Glauber dynamics of the Ising ferromagnet on the Lieb lattice

Every site of the Lieb lattice (each corner site has 4 neighbours; each edge site has 2 neighbours) has a spin + or −. A configuration's weight has a factor 2 per bond with equal spins. At rate 1 each site is redrawn given the rest. Bound the generator's least nonzero decay rate Δ, for all large periodic systems whose sides are multiples of 6 cells.

All bounds and ranges are rounded outwards (lower limits down, upper ones up). The percentage width comes from the printed bounds.

Dobrushin's bound. A one-site difference between two coupled copies heals at rate 1. It spreads to a neighbour no faster than its influence, the total variation by which it changes that neighbour's law. So Δ ≥ 1 − Σ influence. Throughout, outside neighbours are treated as independent, even if shared or adjacent, which only adds cases. A site's law, as one neighbour (the partner) changes, with one row for each value of its odds:
other neighbours | odds +:− without the partner | P(+) if the partner is +, − | influence
corner site:
+++ | 8:1 | 16/17, 4/5 | 12/85
++− | 2:1 | 4/5, 1/2 | 3/10
+−− | 1:2 | 1/2, 1/5 | 3/10
−−− | 1:8 | 1/5, 1/17 | 12/85
edge site:
+ | 2:1 | 4/5, 1/2 | 3/10
− | 1:2 | 1/2, 1/5 | 3/10
Here weighting corner and edge sites 17:12 multiplies each term by the neighbour's weight over the site's, and 1 − max((48/17)·0.3, (17/6)·0.3) gives Δ ≥ 3/20.

Pairs. Minus the generator is a sum H of projectors hₓ = 1 − (conditional average over site x), which commute unless adjacent, so H² ≥ H + Σ{h,h′} over bonds. Also {h,h′} ≥ −c(th + h′/t) for any t > 0, with c the two sites' maximal correlation given the rest. The largest distinct values:
their odds without each other | joint weights | c²
2:1, 2:1 | [[4,1], [1,1]] | 3²/(5·2·5·2) = 9/100
So the largest c equals the largest influence, and this gains nothing on Dobrushin.

The coefficient of h may depend on the other sites, which h leaves alone. An exact check shows {h,h′} + ah + a′h′ ≥ 0 with these a, listed by the site's odds without its partner, for partner +, −:
corner site: 8:1 → 0.207, 0.074; 2:1 → 0.251, 0.207; 1:2 → 0.207, 0.251; 1:8 → 0.074, 0.207
edge site: 2:1 → 0.413, 0.413; 1:2 → 0.413, 0.413
Over its bonds, a site's a add up, for example, to 4·0.207 = 0.828 amid ++++ (corner); 0.074 + 3·0.251 = 0.827 amid +++− (corner); 2·0.207 + 2·0.207 = 0.828 amid ++−− (corner); 3·0.251 + 0.074 = 0.827 amid +−−− (corner); 2·0.413 = 0.826 amid ++ (edge); 0.413 + 0.413 = 0.826 amid +− (edge); 2·0.413 = 0.826 amid −− (edge). The largest possible sum is 0.828, so Δ ≥ 0.172.

Clusters. A semidefinite program shares the products in H² among the bonds and the connected sets of k sites, so that each set's Σb{h,h′} + Σah is ≥ 0 for every boundary. Then Δ ≥ 1 − Σa, summed over the sets that contain a site.
k | shapes | boundary cases | Δ ≥ (each a constant) | Δ ≥ (each a depends on the neighbours) | unknowns in the latter | seconds
2 | 1 | 8 | 0.151 | 0.175 | 12 | 0.02
3 | 2 | 27 | 0.151 | 0.200 | 40 | 0.06
4 | 2 | 40 | 0.186 | 0.212 | 60 | 0.2
5 | 4 | 88 | 0.215 | 0.215 | 110 | 3
Without the positive products of non-neighbours, k = 5 gives 0.194.

Upper bound. Δ ≤ ⟨H²⟩/⟨H⟩ for any test function. Take Σεₓuₓ, with u = 1, −1 on +, − and ε of one sign, of size 3:2 on corner and edge sites. With dₓ = hₓuₓ, the ratio is 1 + 2Σ_bonds Re(ε*ε′)⟨dd′⟩/Σ_sites |ε|²⟨d²⟩. Each average lies between its extremes over all boundary conditions of a surrounding patch:
patch | ⟨d²⟩ corner | ⟨d²⟩ edge | ⟨dd′⟩ | Δ ≤
6 sites (0.01 s) | 0.589 to 0.685 | 0.756 to 0.846 | −0.206 to −0.176 | 0.347
10 sites (0.02 s) | 0.613 to 0.675 | 0.782 to 0.818 | −0.203 to −0.183 | 0.304
14 sites (0.03 s) | 0.63 to 0.67 | 0.787 to 0.813 | −0.202 to −0.187 | 0.284
20 sites (0.5 s) | 0.647 to 0.663 | 0.792 to 0.806 | −0.2 to −0.192 | 0.258
Per cell, the last is 1 + (−48·0.192)/(9·0.663 + 8·0.806). So 0.215 ≤ Δ ≤ 0.258, a width of 17% of the upper bound.